Valence bonds for a Heisenberg magnet on a graph of five sites and six bonds

Site i has spin sᵢ and spin vector Sᵢ (ħ = 1). Enclose the lowest level E₀ of total spin 1/2, for
  (a) H = 2S₁·S₂ + 2S₁·S₃ + 3S₂·S₃ + 2S₂·S₄ + 2S₃·S₄ + 3S₄·S₅, with all spins 1/2
  (b) H = 3S₁·S₂ + 3S₁·S₃ + 3S₂·S₃ + 3S₂·S₄ + 3S₃·S₄ + 2S₄·S₅, with all spins 1/2
  (c) H = 3S₁·S₂ + 3S₁·S₃ + 3S₂·S₃ + S₂·S₄ + S₃·S₄ + 4S₄·S₅, with all spins 1/2

Bounds, including those on percentages, are rounded outwards (lower ones down, upper ones up). Percentages come from the rounded numbers as printed.

(a) Let (i j) be the singlet ↑ᵢ↓ⱼ − ↓ᵢ↑ⱼ, and let the unpaired spin point up. A basis is a = (1 2)(3 4), b = (2 3)(4 5), c = (1 2)(4 5), d = (1 4)(2 3), e = (2 5)(3 4). The operator Tᵢⱼ = ½ − 2Sᵢ·Sⱼ is 1 minus the swap, and crossed bonds reduce by (1 3)(2 4) = (1 2)(3 4) + (1 4)(2 3) and (1 3)↑₂ = (1 2)↑₃ + (2 3)↑₁. It turns a, b, c, d, e into
  T₁₂: 2a, −c, 2c, −a, −a
  T₁₃: a + d, b + c, b + c, a + d, −a − b − c − d
  T₂₃: −d, 2b, −b, 2d, −b
  T₂₄: a + d, b + e, −a − b − d − e, a + d, b + e
  T₃₄: 2a, −e, −a, −a, 2e
  T₄₅: −c, 2b, 2c, −b, −b
Here H = 7/2 + K/2 with K = −2T₁₂ − 2T₁₃ − 3T₂₃ − 2T₂₄ − 2T₃₄ − 3T₄₅, and
  Ka = −12a + 3c − d
  Kb = −16b
  Kc = 4a + 3b − 12c + 2d + 2e
  Kd = 3b − 10d
  Ke = 4a + 6b + 2c + 2d − 6e

The characteristic polynomial is x⁵ + 56x⁴ + 1212x³ + 12592x² + 62240x + 115200 = (x + 10)²(x + 16)(x² + 20x + 72). The factor x² + 20x + 72 first vanishes at −10 − 2√7 ≈ −15.29. The lowest root is −16. Hence E₀ = −9/2 = −4.5. The best single pairing, (2 3)(4 5), has −9/2, and is exact.

(b) Here H = 17/4 + K/2 with K = −3T₁₂ − 3T₁₃ − 3T₂₃ − 3T₂₄ − 3T₃₄ − 2T₄₅, and
  Ka = −18a + 2c − 3d
  Kb = −16b
  Kc = 6a + 3b − 13c + 3d + 3e
  Kd = 2b − 12d
  Ke = 6a + 5b + 3c + 3d − 9e

The characteristic polynomial is x⁵ + 68x⁴ + 1804x³ + 23256x² + 144864x + 345600 = (x + 12)(x + 16)(x³ + 40x² + 492x + 1800). At x = −19.52 − u, x³ + 40x² + 492x + 1800 is −(u³ + 18.56u² + 73.4912u + 0.337…), which has no zero for u ≥ 0, and at x = −19.51 it has the other sign, about 0.40. The factor x + 16 vanishes at −16 and x + 12 vanishes at −12. So the lowest root lies between −19.52 and −19.51. Hence −5.51 ≤ E₀ ≤ −5.505. The best single pairing, (1 3)(2 4), has −9/2, so resonance supplies between 18% and 19% of E₀.

(c) Here H = 15/4 + K/2 with K = −3T₁₂ − 3T₁₃ − 3T₂₃ − T₂₄ − T₃₄ − 4T₄₅, and
  Ka = −12a + 4c − d
  Kb = −18b
  Kc = 2a + b − 17c + d + e
  Kd = 4b − 10d
  Ke = 6a + 9b + 3c + 3d − 3e

The characteristic polynomial is x⁵ + 60x⁴ + 1356x³ + 14128x² + 65184x + 95040 = (x + 10)(x + 18)(x³ + 32x² + 280x + 528). At x = −18.23 − u, x³ + 32x² + 280x + 528 is −(u³ + 22.69u² + 110.2787u + 0.175…), and at x = −18.22 it is about 0.92. The factor x + 18 vanishes at −18 and x + 10 vanishes at −10. So the lowest root lies between −18.23 and −18.22. Hence −5.365 ≤ E₀ ≤ −5.36. The best single pairing, (1 2)(4 5), has −21/4, so resonance supplies between 2.0% and 2.2% of E₀.